A Landau-level droplet of eight spin-polarized fermions at L = 69 with Coulomb repulsion: bounds from smaller clusters

Eight spin-polarized fermions in the plane are restricted to one Landau level, with orbitals of angular momentum 0, 1, 2, … and total angular momentum L = 69, which leaves 11,018 states. A pair of relative angular momentum m (odd) has the energy V_m = (2m − 1)!!/(2m)!!, which is 1/r in the lowest level, scaled. Bound the least interaction energy E.

Bounds are rounded outwards (lower ones down, upper ones up), the certificate's constant down, and the first term of each S(x) up. Gaps come from the printed numbers.

The energy is Σ V_m n_m, where n_m ≥ 0 is the mean number of pairs with that m, so conditions on the n_m bound it from below. The m of the 28 pairs sum to 8/2 times the part of L that isn't in the centre of mass, so Σ m n_m ≤ 8·69/2 = 276, a mean m ≤ 69/7. The optimum, on the convex hull of V_m, is n₉ = 16 and n₁₁ = 12, with V₉ ≈ 0.1855 and V₁₁ ≈ 0.1682, so E ≥ 16·0.1855 + 12·0.1682 → 4.98.

The guiding-centre structure factor at wave number √x is a mean square. Averaged over directions, that says S(x) = 4 exp(x/2) + Σ n_m L_m(x) ≥ 0, with Laguerre's L_m. With the first term rounded up, that optimum has S(0.4) ≈ 4.89 + 16·(−0.492) + 12·(−0.445) ≈ −8.3. Imposing it at 19 points up to x = 5 gives 5.83, at n₃ ≈ 5.12, n₅ ≈ 9.41, n₁₁ ≈ 3.05, n₁₇ ≈ 9.01 and n₁₉ ≈ 1.42 (rounded afterwards). The rounded certificate is V_m ≥ 0.3558 − 0.0115 m + 0.0138 L_m(0.3) + 0.149 L_m(0.4) + 0.0226 L_m(1.2) for m = 1, 3, …, 69, so E ≥ 28·0.3558 − 0.0115·276 − 0.0138·4.65 − 0.149·4.89 − 0.0226·7.29 ≥ 5.83.

Clusters give another bound. Let e_k(M) be the least energy of k particles with angular momentum M. Any k of the eight have the same energy per pair as the whole, and a mean internal M ≤ 69(k − 1)/7, so the lower convex hull of e_k over all M ≤ 69 bounds that energy. Only M near the mean are listed, but the hull also takes in the others, bounded by diagonalization or by the hull for k − 1.
k = 3, mean M ≤ 138/7: for M = 15 to 24, e₃ ≥ 0.6234, 0.6234, 0.6117, 0.5682, 0.5682, 0.5597, 0.5255, 0.5255, 0.5188, 0.4912. The hull rests on M = 18 and 21, so E ≥ (28/3)·[(3/7)·0.5682 + (4/7)·0.5255] ≥ 5.07.
k = 4, mean M ≤ 207/7: for M = 25 to 34, e₄ ≥ 1.2838, 1.219, 1.219, 1.2018, 1.1857, 1.1322, 1.1322, 1.1183, 1.1052, 1.0617. The hull rests on M = 26 and 30, so E ≥ (28/6)·[(3/28)·1.219 + (25/28)·1.1322] ≥ 5.32.

From above, the best single configuration, in the orbitals 0, 6, 8, 9, 10, 11, 12, 13, has n₁, n₃, …, n₁₅ ≈ 2.97, 4.00, 4.46, 3.18, 1.91, 1.51, 1.56, 1.99 and, from all its unrounded n_m, E ≤ 6.46. Diagonalization gives 1.33, 5.58, 4.43, 2.94, 2.26, 1.99, 1.80, 1.72 and E ≤ 6.14.
bound | largest matrix | E ≥ | gap/6.14 | time
pairs | 1 | 4.98 | 19% | –
pairs and S(x) | 1 | 5.83 | 5.0% | 80 ms
k = 3 | 48 | 5.07 | 17% | 20 ms
k = 4 | 441 | 5.32 | 13% | 0.3 s

For L = 66 to 71, the best of these methods, rerun at each L, put E in [5.97, 6.25], [5.92, 6.24], [5.87, 6.19], [5.83, 6.14], [5.78, 6.03], [5.74, 6.02].